Temple's bound with a proved gap for a 14-site piece of the square lattice in the Hubbard model

The sites, with one orbital each, lie on a square grid:

 1   2   3   4
 5       6   7   8
 9  10  11  12  13
    14

The 17 nearest-neighbour bonds are 1–2–3–4, 6–7–8, 9–10–11–12–13, 1–5, 3–6, 4–7, 5–9, 6–11, 7–12, 8–13 and 10–14. The Hamiltonian is H = −Σ tᵢⱼhᵢⱼ + U Σ nᵢ↑nᵢ↓, where hᵢⱼ = Σσ (c†ᵢσ cⱼσ + h.c.) hops along a bond. The hopping tᵢⱼ is 0.3 on the diagonals 2–5, 2–6, 3–7, 4–6, 4–8, 5–10, 6–10, 6–12, 7–11, 7–13, 8–12, 9–14 and 11–14, and 1 on the other bonds, with U = 2.

With five electrons and total spin 1/2, this finite lattice model has 19,110 multiplets, with energies E₀ ≤ E₁ ≤ …. We bound E₀ from both sides, using only products of the Hamiltonian with vectors.

Bounds are rounded outwards: lower ones (including Temple's ρ) down, and upper ones (the mean energies) up. Differences and percentages come from the printed numbers.

Temple's inequality says that a state with mean energy m and variance σ² gives E₀ ≥ m − σ²/(ρ − m), provided that m < ρ ≤ E₁. It follows from ⟨(H − E₀)(H − ρ)⟩ ≥ 0. A Ritz value for E₁ is an upper bound, so it can't serve as ρ. But the repulsion is positive, so no level Eⱼ falls as U grows, and at U = 0 all are known. The one-electron levels are −3.3841, −2.2019, −1.8403, −1.3331, −0.6922, −0.1429, 0.2597, 0.5724, 0.8811, 0.9925, 1.3365, 1.6619, 1.7181 and 2.1724. Listing their occupations from the lowest up, the free doublets begin:

level | occupations | energy
E₀ | 221 | −13.0123
E₁ | 212 | −12.6507
E₂ | 2201 | −12.5051
E₃–E₄ | 2111 | −12.1435
E₅ | 22001 | −11.8642

The free E₁ gives ρ = −12.651, but at U = 2 the best trial state has m = −12.304500, which is above it. So start from E₃ ≥ −12.144 and raise U in steps, with the start and the steps planned from the numerical low spectrum up to the final U. Eⱼ ≥ x means that at most j levels lie below x, so finding i of them in a window under x leaves at most j − i below the window, there and at all larger U. Residuals verify each value to 10⁻⁴ (0.3 s in all, without the planning).

U | known | eigenvalues found below that | conclusion
0.85 | E₃ ≥ −12.144 | −12.1523 | E₂ ≥ −12.153
1.25 | E₂ ≥ −12.153 | −12.1616 | E₁ ≥ −12.162

So ρ = −12.162 is valid at U = 2, whereas such a chain from E₂ is estimated to end near −12.52. The trial states are Lanczos vectors grown from the free ground doublet, which has Σ⟨nᵢ↑nᵢ↓⟩ = 0.0147 + 0.0158 + 0.0248 + 0.0154 + 0.0345 + 0.0311 + 0.0717 + 0.0169 + 0.0445 + 0.0914 + 0.0305 + 0.0343 + 0.0126 + 0.0146 = 0.4528, and so m ≈ −13.0123 + 2×0.4528. The tridiagonal matrix begins with −12.11, −4.27, −3.83, −0.28, −2.03 on its diagonal and 1.16, 2.53, 5.03, 5.27 beside it. Lehmann's bound is Temple's for the vector of the same Krylov space that makes it highest. Widths are shares of the 0.198 that m gains in all.

Lanczos steps | m ≥ E₀ | σ² | ρ − m | Temple | width | Lehmann | width
0 | −12.107 | 1.34 | −0.055 | no bound | – | no bound | –
1 | −12.275 | 0.1316 | 0.113 | −13.44 | 588% | −13.35 | 543%
2 | −12.292 | 0.0561 | 0.130 | −12.73 | 221% | −12.59 | 151%
3 | −12.298 | 0.0203 | 0.136 | −12.45 | 77% | −12.396 | 49%
4 | −12.301 | 0.00773 | 0.139 | −12.357 | 28% | −12.337 | 18%
6 | −12.3033 | 0.00192 | 0.1413 | −12.317 | 6.9% | −12.3107 | 3.7%
8 | −12.30385 | 0.00112 | 0.14185 | −12.3118 | 4.0% | −12.3065 | 1.3%
10 | −12.3042 | 0.000831 | 0.1422 | −12.3101 | 3.0% | −12.3056 | 0.71%
12 | −12.30442 | 0.000299 | 0.14242 | −12.3066 | 1.1% | −12.30503 | 0.31%
15 | −12.304489 | 0.000045 | 0.142489 | −12.30481 | 0.16% | −12.30462 | 0.066%
20 | −12.304500 | 0.0000030 | 0.142500 | −12.304522 | 0.011% | −12.304508 | 0.0040%

Taking E₀ ≈ −12.304500, after two steps the upper bound is off by 0.013 and Temple's by 0.43. The inequality allows the admixed states to sit at ρ, 0.143 above E₀, while their typical excitation energy σ²/(m − E₀) is 0.0561/0.013 ≈ 4.3. The numerical E₁ ≈ −11.941 in place of ρ would narrow Temple's last bracket by a factor of 2.55. Temple's last bound is −12.304522, and Lehmann's best gives −12.304508 ≤ E₀ ≤ −12.304500. This doublet is nondegenerate, with the next at least 0.142500 higher.